How much frustration a ferromagnet on a six-coordinated hexagonal net survives, J = (J₁, −1)

Spins 1/2 sit on an infinite six-coordinated hexagonal net. Its 3D cell has three sites (A1 to A3), and A1(1,1,0) is A1 shifted by (1,1,0) cells. Each cell's nine bonds form two symmetry classes:
class 1, J₁ > 0: A1–A1(1,1,0), A2–A2(0,1,0), A3–A3(1,0,0) (making chains)
class 2, J₂ = −1: A1–A2, A1–A2(1,0,0), A1–A3(0,0,−1), A1–A3(0,−1,−1), A2–A3, A2–A3(−1,−1,0) (making a connected net)
H = Σ J Sᵢ·Sⱼ counts each bond once, with ħ = 1. Bound J₁*, the largest J₁ at which the fully polarized state is a ground state.

Bounds are rounded outwards (lower ones down, upper ones up), and a tiny safety margin can shift even round values. Gaps and percentages come from the printed bounds.

Let p₁, p₂ average the singlet projector Π = 1/4 − S·S by class. A cell's energy exceeds the polarized state's by −3J₁p₁ + 6p₂. Three spins obey aΠ₁₂ + bΠ₂₃ ≥ Π₁₃/(1/a + 1/b) for a, b > 0, like conductances in series. The path A1–A3(0,0,−1)–A2(1,1,−1)–A3(1,1,−1)–A1(1,1,0) spans a class-1 bond. Sharing each ferromagnetic coupling among that path's symmetry copies gives 1/2 to each of its four class-2 bonds. So J₁* ≥ 1/(4 × 2) = 1/8.

To test a magnon, tilt the spins by small angles proportional to u = 1, 1, 0 on A1, A2, A3, changing sign with each step along the second axis. A bond's Π is then proportional to (Δu)², and by class Σ(Δu)² is 2 × 2² = 8 and 4 × 1² = 4. So J₁* ≤ 4/8 = 1/2 = 0.5.

Each of these optimized states lies below the polarized one for J₁ over its entry, by interval arithmetic.
state | J₁* ≤
two magnons over 3000 nearby relative positions, with Bloch phases (0°, 0°, 180°) per cell | 0.494
twelve unentangled spins, repeated by (2,0,0) (1,0,−1) (0,2,0), with p₁ = 0.50 | 0.501
one 16-site and one 8-site cluster, repeated by (2,0,0) (1,2,1) (1,2,−1), with p₁ = 0.57 | 0.461
one 12-site cluster joined by three 4-site gates, repeated by (2,0,0) (1,0,−1) (0,2,0), with p₁ = 0.60 | 0.436
A search for compact bound states of three or four magnons found none that beats one magnon.

Spread the coefficients of −3J₁p₁ + 6p₂ over a cluster to make an operator W, perhaps with added terms whose weights cancel over equivalent places. If W ≥ 0, then summing its symmetry copies shows that no state lies below the polarized one, so J₁* ≥ J₁. Here are six of 50 clusters tried with tuned weights, each the best trade-off of bound and simplicity in its size range, except V, picked as a weaker contrast:
I, a pentagon with two of its 18 neighbours: A1, A2, A3, A2(1,1,0), A2(1,0,0), A1(0,0,1), A3(0,0,−1)
II, a pentagon with four of its 19 neighbours: A1, A2, A3, A3(1,0,0), A2(1,0,0), A2(1,1,0), A3(0,−1,0), A2(0,−1,0), A1(0,0,1)
III, a pentagon with six of its 19 neighbours: A1, A2, A3, A3(1,0,0), A2(1,0,0), A2(1,1,0), A3(0,−1,0), A2(0,−1,0), A1(1,1,0), A1(0,0,1), A2(2,1,0)
IV, a pentagon with eight of its 19 neighbours: A1, A2, A3, A3(1,0,0), A2(1,0,0), A2(1,1,0), A3(0,−1,0), A2(0,−1,0), A1(1,1,0), A1(0,0,1), A2(2,1,0), A3(−1,−1,0), A1(1,1,1)
V, A1 with four of its six neighbours and eight further sites: A1, A2, A2(1,0,0), A3(0,0,−1), A3(0,−1,−1), A1(1,0,0), A1(−1,0,0), A1(0,1,0), A1(0,−1,0), A2(0,−1,0), A2(1,1,0), A3(1,0,−1), A3(−1,−1,−1)
VI, a pentagon with nine of its 19 neighbours: A1, A2, A3, A3(1,0,0), A2(1,0,0), A2(1,1,0), A3(0,−1,0), A2(0,−1,0), A1(1,1,0), A1(0,0,1), A2(2,1,0), A3(−1,−1,0), A1(1,1,1), A1(−1,−1,0)
The table has the best J₁ at which a search by Newton's method certified each, to 0.001, with the number of free weights in brackets.
cluster | sites | equal weights | tuned weights | added pair terms | added four-site terms | gap relative to 0.436 | seconds
I | 7 | 0.083 | 0.124 (2) | 0.181 (4) | 0.181 (5) | 58% | 0.2
II | 9 | 0.155 | 0.182 (10) | 0.238 (26) | not run | 45% | 1
III | 11 | 0.206 | 0.213 (14) | 0.249 (40) | not run | 43% | 6
IV | 13 | 0.198 | 0.219 (18) | 0.256 (61) | not run | 41% | 40
V | 13 | 0.106 | 0.124 (3) | 0.252 (10) | not run | 42% | 3
VI | 14 | 0.155 | 0.220 (20) | 0.264 (71) | not run | 39% | 52

At J₁ = 0.21, number the sites of III from 1 to 11 and share out these weights evenly:
Π, class 1, total −0.63: −0.13 over 1–9; −0.18 over 2–8; −0.2 over 3–4; −0.12 over 5–6
Π, class 2, total 6: 0.66 over 1–2; 0.57 over 1–5; 0.56 over 2–3; 0.58 over 3–6; 0.59 over 3–10; 0.52 over 4–5; 0.32 over 4–11; 0.45 over 5–7; 0.41 over 6–9; 0.45 over 7–8; 0.56 over 7–10; 0.33 over 9–11
Interval Cholesky factorization proves W ≥ 0.0068 outside the polarized multiplet, where it vanishes, so J₁* ≥ 0.21. The table's 0.213 comes from a separate certificate at that J₁, with the weights tuned to seven decimals.

The best lower bound is the table's entry for VI with added pair terms, whose certificate isn't printed. So 0.264 ≤ J₁* ≤ 0.436. Cluster VI closes 45% of the distance from 0.125 to 0.436. The softest single magnon found would put the threshold at 0.500, which the state of one 12-site cluster joined by three 4-site gates proves too high by at least 0.064.